Weighted Anderson clusters for the spin-(3/2, ½) Heisenberg ladder with unequal legs

Each cell n ∈ ℤ has spins aₙ and bₙ of lengths 3/2 and ½ (ħ = 1), and

H = Σₙ [aₙ·aₙ₊₁ − 0.5 bₙ·bₙ₊₁ + 0.5 aₙ·bₙ].

Bound the ground-state energy per cell, e, by sharing each coupling among its copies in a finite cluster, equally and then optimally.

Gaps come from the printed, rounded bounds.

If the translates of K add up to H, then e is at least K's lowest level. All bounds are verified and rounded outwards. On the consecutive sites a₁, b₁, a₂, b₂ (written a₁…b₂), equal shares give

K = a₁·a₂ − (1/2) b₁·b₂ + (1/4) (a₁·b₁ + a₂·b₂).

For total spin 1, with a₁ + b₁ and a₁ + b₁ + a₂ of lengths (1, ½), (2, ½), (1, 3/2) or (2, 3/2), the matrix is [[−161/48, −7√15/48, √5/24, −√15/24], [−7√15/48, −53/16, √3/24, 3/8], [√5/24, √3/24, −11/6, −5√3/12], [−√15/24, 3/8, −5√3/12, −2]]. The sectors of K begin at −3.75 for total spin 0 (2 multiplets), −3.927 for 1 (4), −2.781 for 2 (4), −0.639 for 3 (3) and 2.5 for 4 (1). The lowest is a root of 64λ³ + 480λ² + 1076λ + 699. So e ≥ −3.927.

On a₁…a₃, equal shares give

K = (1/2) (a₁·a₂ + a₂·a₃) − (1/2) b₁·b₂ + (1/4) (a₁·b₁ + a₂·b₂).

The lowest sectors of K begin at −3.205 for total spin ½ (8 multiplets), −3.3731 for 3/2 (13), −3.126 for 5/2 (12) and −1.747 for 7/2 (8). So e ≥ −3.374.

The lowest multiplet has ⟨a₁·a₂⟩ = −2.87 and ⟨a₂·a₃⟩ = −3.02; ⟨a₁·b₁⟩ = −1.10 and ⟨a₂·b₂⟩ = −0.55. To first order, moving part of a positive coupling to a copy with a higher mean raises the level. Optimizing and rounding gives

K = 0.52 a₁·a₂ + 0.48 a₂·a₃ − 0.5 b₁·b₂ + 0.12 a₁·b₁ + 0.38 a₂·b₂.

The lowest sectors of K begin at −2.964 for total spin ½, −3.3153 for 3/2, −3.304 for 5/2 and −1.861 for 7/2. So e ≥ −3.316. This cluster's −3.314 in the table below uses the shares before rounding.

Matrix-product states of bond dimension χ give e ≤ −2.989 (χ = 2), −3.064 (χ = 4), −3.097 (χ = 8), −3.103 (χ = 16), −3.104 (χ = 32) and −3.105 (χ = 48). For 7 of the 12 clusters tried, picked by their results, the table has the lower bound with equal shares, that level's total spin, and the bound with optimized shares. A gap is the distance to −3.105 as a fraction of |e| ≈ 3.105.

cluster | spins | states | equal shares | total spin | gap | optimized | gap | time
a₁…b₂ | 4 | 64 | −3.927 | 1 | 26% | −3.927 | 26% | 0.02 s
a₁…a₃ | 5 | 256 | −3.374 | 3/2 | 8.7% | −3.314 | 6.7% | 0.06 s
a₁…b₃ | 6 | 512 | −3.399 | 1 | 9.5% | −3.289 | 5.9% | 0.09 s
a₁…a₄ | 7 | 2048 | −3.326 | 3/2 | 7.1% | −3.261 | 5.0% | 0.3 s
a₁…b₄ | 8 | 4096 | −3.348 | 1 | 7.8% | −3.249 | 4.6% | 0.4 s
b₁…b₅ | 9 | 8192 | −3.357 | 3/2 | 8.1% | −3.249 | 4.6% | 0.8 s
a₁…a₅ | 9 | 16384 | −3.261 | 3/2 | 5.0% | −3.190 | 2.7% | 2 s

So −3.190 ≤ e ≤ −3.105. The lower bound comes from the row a₁…a₅, by a separate certificate that is not printed. The cluster b₁…b₅, which cuts a₁·a₂, b₀·b₁, a₁·b₁ on the left and a₅·a₆, b₅·b₆ on the right, leaves an optimized gap of 0.144, which is 1.7 times the 0.085 of a₁…a₅, which cuts a₀·a₁, b₀·b₁ on the left and a₅·a₆, b₄·b₅, a₅·b₅ on the right. On a₁…a₄ optimizing gains 0.065. With the rest kept equal, reweighting aₙ·aₙ₊₁ alone recovers 59% of the unrounded gain; bₙ·bₙ₊₁ alone, 5%; aₙ·bₙ alone, 35% (separate gains need not add up).

On a₁…a₅, the rounded shares below, listed from left to right, prove e ≥ −3.193. This cluster's −3.190 in the table above uses the shares before rounding. At the optimum, some state of the lowest level gives all copies of a term one mean. The means are uncertified.

term | copies' means at equal shares | new shares | common mean at the optimum | trial state
aₙ·aₙ₊₁ | −3.02, −2.69, −2.62, −3.13 | 0.18, 0.36, 0.31, 0.15 | −2.813 | −2.740
bₙ·bₙ₊₁ | 0.02, 0.06, −0.02 | −0.11, −0.2, −0.19 | −0.026 | −0.042
aₙ·bₙ | −1.12, −0.39, −0.92, −0.65 | 0.03, 0.18, 0.15, 0.14 | −0.778 | −0.772

Periodic rings have the uncertified energies per cell −2.1758 for 3 cells (above [−3.190, −3.105]), −3.2069 for 4 (below) and −2.7900 for 5 (above).

With coupling J on aₙ·bₙ, the cluster a₁…a₃ has these rounded best shares. The upper bounds use χ ≤ 16.

J | equal-share bound | shares of aₙ·aₙ₊₁ | aₙ·bₙ | e ≥ | e ≤
0.25 | −3.201 | 0.5, 0.5 | 0.08, 0.17 | −3.171 | −2.977
0.75 | −3.601 | 0.52, 0.48 | 0.12, 0.63 | −3.537 | −3.330
1 | −3.857 | 0.52, 0.48 | 0.12, 0.88 | −3.801 | −3.594
1.5 | −4.414 | 0.5, 0.5 | 0.25, 1.25 | −4.376 | −4.167